Enclosing the natural occupation numbers of diketopyrrolopyrrole

Diketopyrrolopyrrole, C₆H₄N₂O₂, has the SMILES O=C1NC=C2C(=O)NC=C12, whose order numbers its heavy atoms. It is held planar, with these (y, z) in Å and their images under (y, z) → (−y, −z): O1 (0.76, 2.88), C2 (0.17, 1.82), N3 (−1.26, 1.70), C4 (−1.69, 0.39), C5 (−0.59, −0.42). Hydrogens lie on the outer bisectors, with N–H = 1.01 Å and C–H = 1.09 Å. Ĥ is the Coulomb Hamiltonian of 8 of its 12 valence π electrons (62 electrons in all are frozen) in 8 orbitals: π₃² π₄² π₅² π₆² of Hartree–Fock (RHF) in 6-31G, and the 4 virtual π combinations closest to the STO-3G space. Its rounded integrals define a finite-basis problem, not the continuum one. Energies are in mEh, with totals counted from E(RHF) = −487.926 Eh. The Fock levels are π₃ −499, π₄ −488 (28% each on O1 and O7), π₅ −396 (25% each on C10 and C5), π₆ −301 (17% each on C10 and C5), π₇ 98 (25% each on C4 and C9), π₈ 215 (17% each on C2 and C6), π₉ 333 (20% each on C2 and C6) and π₁₀ 386 (26% each on C10 and C5). Percentages are uncertified weights of orbitals on atoms and, below, of vectors in excitations i → a of the RHF determinant (only the largest are listed).

ψ is the lowest of 900 ¹Ag states (in C₂h), and n₁ ≥ … ≥ n₈ are the eigenvalues of its spin-summed one-electron density matrix. Given sharp floors L under its energy and β under the next level, bound them from the energies E and occupations of trial states φ: configuration interaction truncated by excitation rank. Bounds are rounded outwards. Widths are taken from the printed bounds; other table entries, intermediate steps and diagnostics use unrounded values.

As an exception, sums of occupations come from their rounded bounds. The margin (±) from Weyl's inequality is rounded up.

The second ¹Ag level (80% π₅ → π₇), rounded down, is β = 174. A verified Cholesky factorization of Ĥ − β plus a rank-one term proves that only ψ lies below it (this step needs the whole matrix, and is not timed below). A converged Temple bound gives L ≈ −65.449. By Eckart, the angle between φ and ψ has sin²θ ≤ (E − L)/(β − L). Half of any orbital's occupation is a probability, sin²α, and no measurement separates two states by more than their angle, so α moves by at most θ. By min–max this holds for each n_k.

CISD lies 4.2140 above L, so θ ≤ arcsin √(4.2140/239.449) ≈ 0.1331. Its n₅ = 0.0712 has α = 0.1898, so ψ's lies between 2 sin²(0.1898 − θ) and 2 sin²(0.1898 + θ), in [0.006, 0.202]. Its n₄ = 1.9261 has α = 1.3773, so ψ's lies between 2 sin²(1.3773 − θ) and 2 sin²(1.3773 + θ), in [1.794, 1.993]. Weyl's inequality with the trace distance gives only n₅ = 0.0712 ± 0.266, which does not even prove it positive. The last column divides by the uncertified true n₅ = 0.0864.
φ | dimension | ms to find φ | E − L | θ ≤ | true θ (uncertified) | n₄ of φ | of ψ | n₅ of φ | of ψ | width/n₅
RHF | 1 | <0.1 | 65.4 | 0.551 | 0.31 | 2 | [1.453, 2] | 0 | [0, 0.547] | 6.3
CISD | 81 | 0.4 | 4.21 | 0.134 | 0.062 | 1.9261 | [1.794, 1.993] | 0.0712 | [0.006, 0.202] | 2.3
CISDT | 289 | 3 | 3.01 | 0.113 | 0.048 | 1.9221 | [1.812, 1.986] | 0.0755 | [0.013, 0.184] | 2.0
CISDTQ | 611 | 19 | 0.0860 | 0.0190 | 0.0064 | 1.9115 | [1.895, 1.927] | 0.0860 | [0.071, 0.103] | 0.37
CISDTQ5 | 819 | 49 | 0.0425 | 0.0134 | 0.0042 | 1.9113 | [1.900, 1.922] | 0.0862 | [0.075, 0.098] | 0.27
CISDTQ56 | 891 | 54 | 0.000416 | 0.00132 | 0.00036 | 1.9111 | [1.9100, 1.9122] | 0.0864 | [0.0853, 0.0876] | 0.027

With CISDTQ56's θ ≤ 0.00132:
occupation | φ's natural orbital | in φ | α | in ψ
n₁ | 74% π₅ | 1.9759 | 1.4608 | [1.9752, 1.9765]
n₂ | 97% π₃ | 1.9738 | 1.4561 | [1.9732, 1.9745]
n₃ | 74% π₄ | 1.9588 | 1.4268 | [1.9580, 1.9596]
n₄ | 97% π₆ | 1.9111 | 1.3584 | [1.9100, 1.9122]
n₅ | 97% π₇ | 0.0864 | 0.2094 | [0.0853, 0.0876]
n₆ | 91% π₈ | 0.0447 | 0.1500 | [0.0438, 0.0455]
n₇ | 97% π₉ | 0.0267 | 0.1157 | [0.0260, 0.0273]
n₈ | 91% π₁₀ | 0.0226 | 0.1064 | [0.0220, 0.0232]

The weak occupations, from n₅ on, add up to [0.1771, 0.1836], while 8 less the others gives [0.1772, 0.1836]. Between 0.02 and 1.98, a common rule for choosing active orbitals, lie n₁ to n₈, and provably no others. Lowering L by 0.1 would widen n₅ to [0.070, 0.104], by 1 to [0.041, 0.147] and by 10 to [0.0001, 0.3193].